Casimir inequalities for the spin-5/2 Heisenberg J₁–J₂ chain

Each site n ∈ ℤ has a spin Sₙ of length 5/2 (ħ = 1), and

H = Σₙ [Sₙ·Sₙ₊₁ + 2 Sₙ·Sₙ₊₂].

Bound the ground-state energy per site, e, in exact rationals by adding angular momenta.

Bounds and percentage ranges are rounded outwards (lower ends down, upper ends up), but a fraction's decimal after ≈ is rounded to the nearest. The gap and percentages come from the printed bounds.

Averaged over n, let x = ⟨Sₙ·Sₙ₊₁⟩ and y = ⟨Sₙ·Sₙ₊₂⟩, so that e = x + 2y. A block here is two groups of spins, with one coupling inside each and one between them. The pairs in a group of total length A add up to [A(A + 1) − Σs(s + 1)]/2, and groups of lengths A ≥ B have a scalar product in [−B(A + 1), AB]. A block's lowest level is a linear inequality on the means, and a linear program combines these.

Single bonds give x ≥ −35/4 and y ≥ −35/4, so e ≥ −35/4 − 35/2 = −105/4 = −26.25.

Blocks of three spins:
- With S₁ + S₃ of length 0, 1, 2, 3, 4 or 5, 4 S₂·(S₁ + S₃) + 7 S₁·S₃ is at least −245/4, −273/4, −273/4, −237/4, −165/4 or −65/4, so 8x + 7y ≥ −273/4 (the last optimum had −525/4).
- S₃·(S₁ + S₅) ≥ −5/2×(5 + 1), so y ≥ −15/2 (was −35/4).
Then e = (1/8)(8x + 7y) + (9/8)y ≥ −273/32 − 135/16 = −543/32 ≈ −16.9688. An optimal point is x = −63/32, y = −15/2. Such blocks of four, five or six gain nothing in x and y alone.

Bring in the uncoupled p = ⟨Sₙ·Sₙ₊₃⟩ and q = ⟨Sₙ·Sₙ₊₄⟩, which must cancel in the end:
- Of the 11 choices of length for S₁ + S₂ + S₄ + S₅, 12 S₃·(S₁ + S₂ + S₄ + S₅) + 5 (S₁·S₂ + S₁·S₄ + S₁·S₅ + S₂·S₄ + S₂·S₅ + S₄·S₅) is least at 5 and 6, the first giving −180 − 25/2 = −385/2, so 34x + 29y + 10p + 5q ≥ −385/2.
- With S₁ + S₂ of length 0, 1, 2, 3, 4 or 5, −8 S₅·(S₁ + S₂) + 5 S₁·S₂ is at least −175/4, −235/4, −275/4, −295/4, −295/4 or −275/4, so 5x − 8p − 8q ≥ −295/4.
- With S₁ + S₅ of length 0, 1, 2, 3, 4 or 5, 2 S₃·(S₁ + S₅) + S₁·S₅ is at least −35/4, −59/4, −79/4, −91/4, −95/4 or −95/4, so 4y + q ≥ −95/4.
Then e = (4/161)(34x + 29y + 10p + 5q) + (5/161)(5x − 8p − 8q) + (18/23)y + (20/161)(4y + q) ≥ −110/23 − 1475/644 − 135/23 − 475/161 = −445/28 ≈ −15.8929. An optimal point is x = −25/28, y = −15/2, p = 135/56, q = 25/4.

All two-group blocks of up to six among seven consecutive spins, with 6 unknowns, stay at −445/28. The uncoupled p and q were picked with hindsight, by trying subsets of the means in this program's certificate.

From above, take products of blocks in which two groups at full length are coupled to their least total spin. The projection theorem gives the moments, and a bond between blocks has their product. Periods of 1, 2, 3, 4 and 6 sites were searched.
- Single spins, repeated every four sites: point S₁, S₄ up and S₂, S₃ down. Then x = (−2×25/4 + 2×25/4)/4 = 0 and y = −25/4, so e ≤ −25/2 = −12.5.
- Pairs: nothing lower was found.
- Up to four spins: nothing lower was found.

Numerically, weighted clusters of 5 spins certify e ≥ −15.426 (0.3 s), and a matrix-product state of bond dimension 32 certifies e ≤ −14.518 (2 s). The gap between the rational bounds −445/28 and −25/2 is 3.39, about 23% of |e| ≈ 14.518. By the numerical bounds, the rational lower bound's own error is 13 to 41% of that gap.

The matrix-product state has x = −0.390, y = −7.064, p = 0.811 and q = 5.297 (uncertified). Its excess over −445/28, which includes its own error, is the sum of each inequality's slack times its multiplier:

inequality | slack | multiplier | product
34x + 29y + 10p + 5q ≥ −385/2 | 8.979 | 4/161 | 0.223
5x − 8p − 8q ≥ −295/4 | 22.936 | 5/161 | 0.712
y ≥ −15/2 | 0.436 | 18/23 | 0.341
4y + q ≥ −95/4 | 0.791 | 20/161 | 0.098

These products, from the rounded means, add up to 1.374.

With coupling J on the y bonds, e = x + Jy. Keep to coupled pairs. Other blocks then matter too, and give x ≥ −15/2, 4x + y ≥ −95/4, 16x + 5y ≥ −375/4, 5x + 2y ≥ −117/4, 2x + y ≥ −47/4 and 7x + 4y ≥ −177/4.

J | optimal x, y | e ≥
0 to 1/4 | −15/2, 25/4 | −15/2 + (25/4)J
1/4 to 5/16 | −25/4, 5/4 | −25/4 + (5/4)J
5/16 to 2/5 | −165/28, 3/28 | −165/28 + (3/28)J
2/5 to 1/2 | −23/4, −1/4 | −23/4 − (1/4)J
1/2 to 4/7 | −11/4, −25/4 | −11/4 − (25/4)J
4/7 to 7/8 | −147/68, −495/68 | −147/68 − (495/68)J
7/8 to 4 | −63/32, −15/2 | −63/32 − (15/2)J